Building the Kantorovich potential of three electrons on 10 sites of a triangular lattice

A finite lattice model has three electrons, at most one per site. Along two unit vectors at 60°, the sites are A (2,0), B (1,1), C (2,1), D (4,1), E (0,2), F (1,2), G (2,2), H (3,2), J (0,3), K (1,3):

    A
   B C   D
  E F G H
   J K

The Coulomb pair energy 36/r is rounded to w = 36, 21, 18, 14, 12, 10, 10 at squared distances r² = 1, 3, 4, 7, 9, 12, 13. The mean occupations are ρ = A 0.1, B 0.5, C 0.2, D 0.5, E 0.1, F 0.5, G 0.3, H 0.3, J 0.2, K 0.3. A plan is a mixture of configurations (lists of occupied sites) with these means, and V is the least mean repulsion of any plan. No quantum state with these occupations has less.

The pair energies are
   B  C  D  E  F  G  H  J  K
A 36 36 14 18 21 18 14 14 14
B    36 12 36 36 21 14 21 18
C       18 21 36 36 21 18 21
D          10 14 21 36 10 14
E             36 18 12 36 21
F                36 18 36 36
G                   36 21 36
H                      14 21
J                         36

Given any potential u on the sites, call a configuration's repulsion minus its sum of u its net energy. If c is the lowest of the 120 net energies, averaging gives V ≥ c + Σ u_i ρ_i. Start from the Hartree potential Σ_{j≠i} w_ij ρ_j, rounded: u = A 61, B 59, C 78, D 42, E 70, F 72, G 76, H 61, J 63, K 66. The lowest is CEH, with c = 54 − 78 − 70 − 61 = −155, so V ≥ −155 + 188.7 = 33.7.

If every lowest configuration has at most k electrons in a set S, but ρ(S) > k, raising u on S by δ gains δ(ρ(S) − k), until a fuller configuration ties. Each step scans many sets for an S with a large gain. It lists the configurations that are lowest, then one that ties with them soonest and its present net energy. A site written twice counts double, and is raised by 2δ.
1. S = BDF has ρ = 1.5 but gets none from CEH. AFH has 1 there, at 53 − 61 − 72 − 61 = −141, so δ = 14. Now u = (61, 73, 78, 56, 70, 86, 76, 61, 63, 66), c = −155, V ≥ 54.7.
2. S = BGJK has ρ = 1.3 but gets none from AFH, CDE, CEH. AEG has 1 there, at 54 − 61 − 70 − 76 = −153, so δ = 2. Now u = (61, 75, 78, 56, 70, 86, 78, 61, 65, 68), c = −155, V ≥ 57.3.
3. S = CFGK has ρ = 1.3 but gets 1 from AEG, AFH, BDF, BDG, BDK, BGJ, CDE, CEH, DEG. CEK has 2 there, at 63 − 78 − 70 − 68 = −153, so δ = 2. Now u = (61, 75, 80, 56, 70, 88, 80, 61, 65, 70), c = −157, V ≥ 57.9.
4. S = DFGHJK has ρ = 2.1 but gets at most 2 from AEG, AFH, BDF, BDG, BDK, BGJ, CDE, CEH, CEK, DEG. DFG has 3 there, at 71 − 56 − 88 − 80 = −153, so δ = 4. Now u = (61, 75, 80, 60, 70, 92, 84, 65, 69, 74), c = −165, V ≥ 58.3.
5. S = CGHK has ρ = 1.1 but gets at most 1 from AFH, BDF, BDG, BDK, BGJ, DEG, DFG. CFH has 2 there, at 75 − 80 − 92 − 65 = −162, so δ = 3. Now u = (61, 75, 83, 60, 70, 92, 87, 68, 69, 77), c = −168, V ≥ 58.6.
6. S = BEF has ρ = 1.1 but gets 1 from AFH, BDG, BDK, BGJ, CFH, DEG, DFG. BFH has 2 there, at 68 − 75 − 92 − 68 = −167, so δ = 1. Now u = (61, 76, 83, 60, 71, 93, 87, 68, 69, 77), c = −169, V ≥ 58.7.
7. S = EFJK has ρ = 1.1 but gets at most 1 from AFH, BDG, BDK, BFH, BGJ, CFH, DEG, DFG. CEK has 2 there, at 63 − 83 − 71 − 77 = −168, so δ = 1. Now u = (61, 76, 83, 60, 72, 94, 87, 68, 70, 78), c = −170, V ≥ 58.8.
8. S = ABCDEFJ has ρ = 2.1 but gets 2 from AFH, BDK, BFH, BGJ, CEK, CFH, DEG, DFG. CDF has 3 there, at 68 − 83 − 60 − 94 = −169, so δ = 1. Now u = (62, 77, 84, 61, 73, 95, 87, 68, 71, 78), c = −172, V ≥ 58.9.
9. S = DEFHJJK has ρ = 2.1 but gets 2 from AFH, BDK, BFH, BGJ, CDF, CEK, CFH, DEG, DFG. CDJ has 3 there, at 46 − 84 − 61 − 71 = −170, so δ = 2. Now u = (62, 77, 84, 63, 75, 97, 87, 70, 75, 80), c = −176, V ≥ 59.1.

The lowest configurations can now be mixed into ρ, and such a plan attains the bound:
probability | configuration | repulsion | sum of u
0.2 | BDK | 12 + 18 + 14 = 44 | 220
0.2 | BGJ | 21 + 21 + 21 = 63 | 239
0.1 | AFH | 21 + 14 + 18 = 53 | 229
0.1 | BFH | 36 + 14 + 18 = 68 | 244
0.1 | CDF | 18 + 36 + 14 = 68 | 244
0.1 | CFH | 36 + 21 + 18 = 75 | 251
0.1 | DEG | 10 + 21 + 18 = 49 | 225
0.1 | DFK | 14 + 14 + 36 = 64 | 240
Hence V = 0.2·44 + 0.2·63 + 0.1·53 + 0.1·68 + 0.1·68 + 0.1·75 + 0.1·49 + 0.1·64 = 59.1, which is 35.11 below the mean field, Σ_{i<j} w_ij ρ_i ρ_j = 94.21. Relative to that 35.11, the gap was 72% initially, 5.1% after step 2, 1.4% after step 5, 0.85% after step 7 and 0.57% after step 8.

A state with this density exceeds V by its mean net energy above c. The next configurations are BDF (1 above), CEH (1 above), DEF (1 above), DFJ (1 above), BHK (2 above) and CDK (2 above), which ties with one other. So any state with this density, quantum or classical, whose repulsion is at most 59.2 has at least 90% of its probability on the 13 lowest ones.